Bounds on the magnetization curve of the spin-1 Heisenberg antiferromagnet on a modulated dice lattice, J = (3/4, 1, 1/3, 1/2)

Spins 1 sit on an infinite dice lattice with a periodic pattern of couplings. Its 2D cell has nine sites (A, B1, B2, C1 to C3, D1 to D3), and D2(0,1) is D2 shifted by (0,1) cells. Each cell's 18 bonds form four symmetry classes:
class 1, J₁ = 3/4: A–C1, A–C2, A–C3 (making three-arm stars)
class 2, J₂ = 1: A–D1, A–D2(0,1), A–D3 (making three-arm stars)
class 3, J₃ = 1/3: B1–D1, B1–D2, B1–D3(1,−1), B2–D1(−1,0), B2–D2, B2–D3 (making a connected net)
class 4, J₄ = 1/2: B1–C1, B1–C2(0,−1), B1–C3(1,−1), B2–C1, B2–C2(−1,0), B2–C3(0,−1) (making a connected net)
H = Σ J Sᵢ·Sⱼ − h Σ Sᶻᵢ counts each bond once, with ħ = 1. Bound the ground-state energy per site e at every h ≥ 0, and the field h* at which all spins become polarized.

Decimal bounds and ranges are rounded outwards (lower ends down, upper ends up). Gaps and the trial energy's size come from the rounded bounds.

Let c₁, c₂, c₃, c₄ be the mean of ⟨S·S⟩ over each class, and m that of ⟨Sᶻ⟩, which by site letter is m = (1/9)m(A) + (2/9)m(B) + (1/3)m(C) + (1/3)m(D). Then e = (1/4)c₁ + (1/3)c₂ + (2/9)c₃ + (1/3)c₄ − hm. A piece with total spin T has Tᶻ ≤ T, so any rising line under its levels, plotted against T, is an operator inequality in Tᶻ. Averaged over the piece's symmetry copies, it holds for these means in any state. S₁, S₂, … are a piece's spins as listed, and a sum of spins shares its letter with its quantum number.

The bond A–C1 has levels −2, −1, 1 at T = 0, 1, 2, so c₁ ≥ max[−2, m(A) + m(C) − 2, 2m(A) + 2m(C) − 3].
The bond A–D1 likewise gives c₂ ≥ max[−2, m(A) + m(D) − 2, 2m(A) + 2m(D) − 3].
The bond B1–D1 likewise gives c₃ ≥ max[−2, m(B) + m(D) − 2, 2m(B) + 2m(D) − 3].
The bond B1–C1 likewise gives c₄ ≥ max[−2, m(B) + m(C) − 2, 2m(B) + 2m(C) − 3].
(a) On the six-arm star {A, C1, C2, C3, D1, D3, D2(0,1)}, K = S₂+…+S₇ and T = S₁+K give S₁·K = (1/2)T(T+1) − (1/2)K(K+1) − 1. Its lowest level for each T is −2, −3, −4, −5, −6, −7, −1, 6 at T = 0, 1, 2, 3, 4, 5, 6, 7, and Tᶻ averages to m(A) + 3m(C) + 3m(D). So
  3c₁ + 3c₂ ≥ max[−7, 6m(A) + 18m(C) + 18m(D) − 37, 7m(A) + 21m(C) + 21m(D) − 43].
(b) On the square {B1, B2, C1, D2} (opposite corners first), K = S₁+S₂, L = S₃+S₄ and T = K+L give K·L = (1/2)T(T+1) − (1/2)L(L+1) − (1/2)K(K+1). Its lowest level for each T is −6, −5, −3, 0, 4 at T = 0, 1, 2, 3, 4, and Tᶻ averages to 2m(B) + m(C) + m(D). So
  2c₃ + 2c₄ ≥ max[−6, 2m(B) + m(C) + m(D) − 6, 4m(B) + 2m(C) + 2m(D) − 7, 6m(B) + 3m(C) + 3m(D) − 9, 8m(B) + 4m(C) + 4m(D) − 12].
(c) On the three-arm star {A, D1, D3, D2(0,1)}, K = S₂+S₃+S₄ and T = S₁+K give S₁·K = (1/2)T(T+1) − (1/2)K(K+1) − 1. Its lowest level for each T is −2, −3, −4, −1, 3 at T = 0, 1, 2, 3, 4, and Tᶻ averages to m(A) + 3m(D). So
  3c₂ ≥ max[−4, 3m(A) + 9m(D) − 10, 4m(A) + 12m(D) − 13].
(d) On the four-arm star {A, C1, C2, C3, D1}, K = S₂+S₃+S₄+S₅ and T = S₁+K give S₁·K = (1/2)T(T+1) − (1/2)K(K+1) − 1. Its lowest level for each T is −2, −3, −4, −5, −1, 4 at T = 0, 1, 2, 3, 4, 5, and Tᶻ averages to m(A) + 3m(C) + m(D). So
  3c₁ + c₂ ≥ max[−5, 4m(A) + 12m(C) + 4m(D) − 17, 5m(A) + 15m(C) + 5m(D) − 21].

Minimizing e under these, with c₁ ≤ 1, c₂ ≤ 1, c₃ ≤ 1, c₄ ≤ 1, |m(A)| ≤ 1, |m(B)| ≤ 1, |m(C)| ≤ 1 and |m(D)| ≤ 1, gives a broken line:
h | optimal c₁, c₂, c₃, c₄ | optimal m(A), m(B), m(C), m(D) | e ≥
0 to 1/2 | −1, −4/3, −1, −2 | −1, −1, 1, 1 | −19/12 − (1/3)h
1/2 to 3/2 | −1, −4/3, −25/24, −47/24 | −3/4, −23/24, 1, 11/12 | −341/216 − (37/108)h
3/2 to 5/2 | −1, −4/3, −25/24, −35/24 | −3/4, −11/24, 1, 11/12 | −305/216 − (49/108)h
5/2 to 23/8 | −1, −4/3, −7/12, −1 | −3/4, 0, 1, 11/12 | −125/108 − (5/9)h
23/8 to 15/4 | −8/7, −25/21, −1/2, −1 | −5/7, 1/21, 20/21, 20/21 | −71/63 − (107/189)h
15/4 to 4 | −4/3, −1, −1/3, −1 | −2/3, 1/9, 8/9, 1 | −29/27 − (47/81)h
4 to 5 | −4/3, −1, 1/9, −1/9 | −2/3, 5/9, 8/9, 1 | −55/81 − (55/81)h
5 to 21/4 | −4/3, −1, 1, 7/9 | −2/3, 1, 8/9, 1 | −5/27 − (7/9)h
21/4 to 11/2 | −2/3, −1/3, 1, 7/9 | 0, 1, 8/9, 1 | 11/54 − (23/27)h
11/2 to 61/10 | −2/9, −1/3, 8/9, 25/27 | 1/6, 1, 26/27, 17/18 | 55/162 − (71/81)h
61/10 to 391/60 | 0, −1/3, 13/15, 1 | 1/5, 1, 1, 14/15 | 56/135 − (8/9)h
above 391/60 | 1, 1, 1, 1 | 1, 1, 1, 1 | 41/36 − h
As e is concave in h, and its slope is at least −1, only the corners need proof, each by a positive combination of the inequalities. For example:
  h = 0: e = (1/9)c₄ + (1/4)(c₁ + c₂) + (2/9)(c₃ + c₄) + (1/12)c₂ ≥ −2/9 − 7/12 − 2/3 − 1/9 = −19/12
  h = 4: e = (2/27)(−m(D)) + (1/9)(c₄ − 2m(B) − 2m(C)) + (5/72)(c₁ + c₂) + (1/36)(c₁ + c₂ − 2m(A) − 6m(C) − 6m(D)) + (1/9)(2c₃ + 2c₄ − 6m(B) − 3m(C) − 3m(D)) + (5/27)(c₂ − m(A) − 3m(D)) + (11/216)(3c₁ + c₂ − 4m(A) − 12m(C) − 4m(D)) ≥ −2/27 − 1/3 − 35/216 − 37/108 − 1 − 50/81 − 187/216 = −275/81
  h = 391/60: e = (91/270)(−m(B)) + (1/45)(−m(C)) + (2/9)(c₃ − 2m(B) − 2m(D)) + (1/3)(c₄ − 2m(B) − 2m(C)) + (7/180)(3c₁ + 3c₂ − 7m(A) − 21m(C) − 21m(D)) + (31/540)(3c₂ − 4m(A) − 12m(D)) + (2/45)(3c₁ + c₂ − 5m(A) − 15m(C) − 5m(D)) ≥ −91/270 − 1/45 − 2/3 − 1 − 301/180 − 403/540 − 14/15 = −242/45

Trial states give upper bounds. In the cone state the spins have azimuth 0° at A, 0° at B1, 0° at B2, 180° at C1, 180° at C2, 180° at C3, 180° at D1, 180° at D2, 180° at D3 in every cell, and one polar angle θ. So e ≤ −(41/36) sin²θ + (41/36) cos²θ − h cos θ, which is least at cos θ = (9/41)h, up to 1.
State 1 has A, B1 and B2 down and the rest up: c₁ = −1, c₂ = −1, c₃ = −1, c₄ = −1 and m = 1/3, so e ≤ −41/36 − (1/3)h.
State 2 has A down and the rest up: c₁ = −1, c₂ = −1, c₃ = 1, c₄ = 1 and m = 7/9, so e ≤ −1/36 − (7/9)h.
State 3 has all spins up: c₁ = 1, c₂ = 1, c₃ = 1, c₄ = 1 and m = 1, so e ≤ 41/36 − h.

The pieces are added one at a time below. Gaps are relative to 1.138, the size of the trial energy at h = 0. The last column is what the inequalities allow once e is at most the trial energy, before that is rounded.
h | e ≥ from bonds | with (a) | with (b) | with (c) | with (d) | e ≤ | gap | m over its saturated value
0 | −2.278 | −1.862 | −1.639 | −1.584 | −1.584 | −1.138 (state 1) | 39% | ≤ 0.57
1 | −2.612 | −2.195 | −1.973 | −1.936 | −1.922 | −1.472 (state 1) | 40% | ≤ 0.65
2 | −2.945 | −2.533 | −2.371 | −2.362 | −2.320 | −1.805 (state 1) | 45% | 0.11 to 0.76
3 | −3.389 | −3.014 | −2.908 | −2.880 | −2.826 | −2.361 (state 2) | 41% | 0.25 to 0.85
4 | −3.945 | −3.607 | −3.519 | −3.473 | −3.396 | −3.138 (state 2) | 23% | 0.41 to 0.89
5 | −4.500 | −4.223 | −4.223 | −4.176 | −4.075 | −3.916 (state 2) | 14% | 0.54 to 0.97
6 | −5.362 | −5.000 | −5.000 | −4.963 | −4.920 | −4.861 (state 3) | 5.2% | 0.79 to 1.00

Above h = 391/60 the lower bound equals the polarized state's energy, so h* ≤ 391/60. The cone is lower than that state up to h = 41/9. Small tilts εu, with u = 9, 1, 1, −2, −2, −2, −2, −2, −2 on A, B1, B2, C1, C2, C3, D1, D2, D3, do better. As Σ(uᵢ − uⱼ)² is 363, 363, 54 and 54 by class, they change a cell's energy by ε²/2 times hΣSᵢuᵢ² − ΣJSᵢSⱼ(uᵢ − uⱼ)² = 107h − 2721/4, which is negative for h < 2721/428. So 6.357 ≤ h* ≤ 6.517.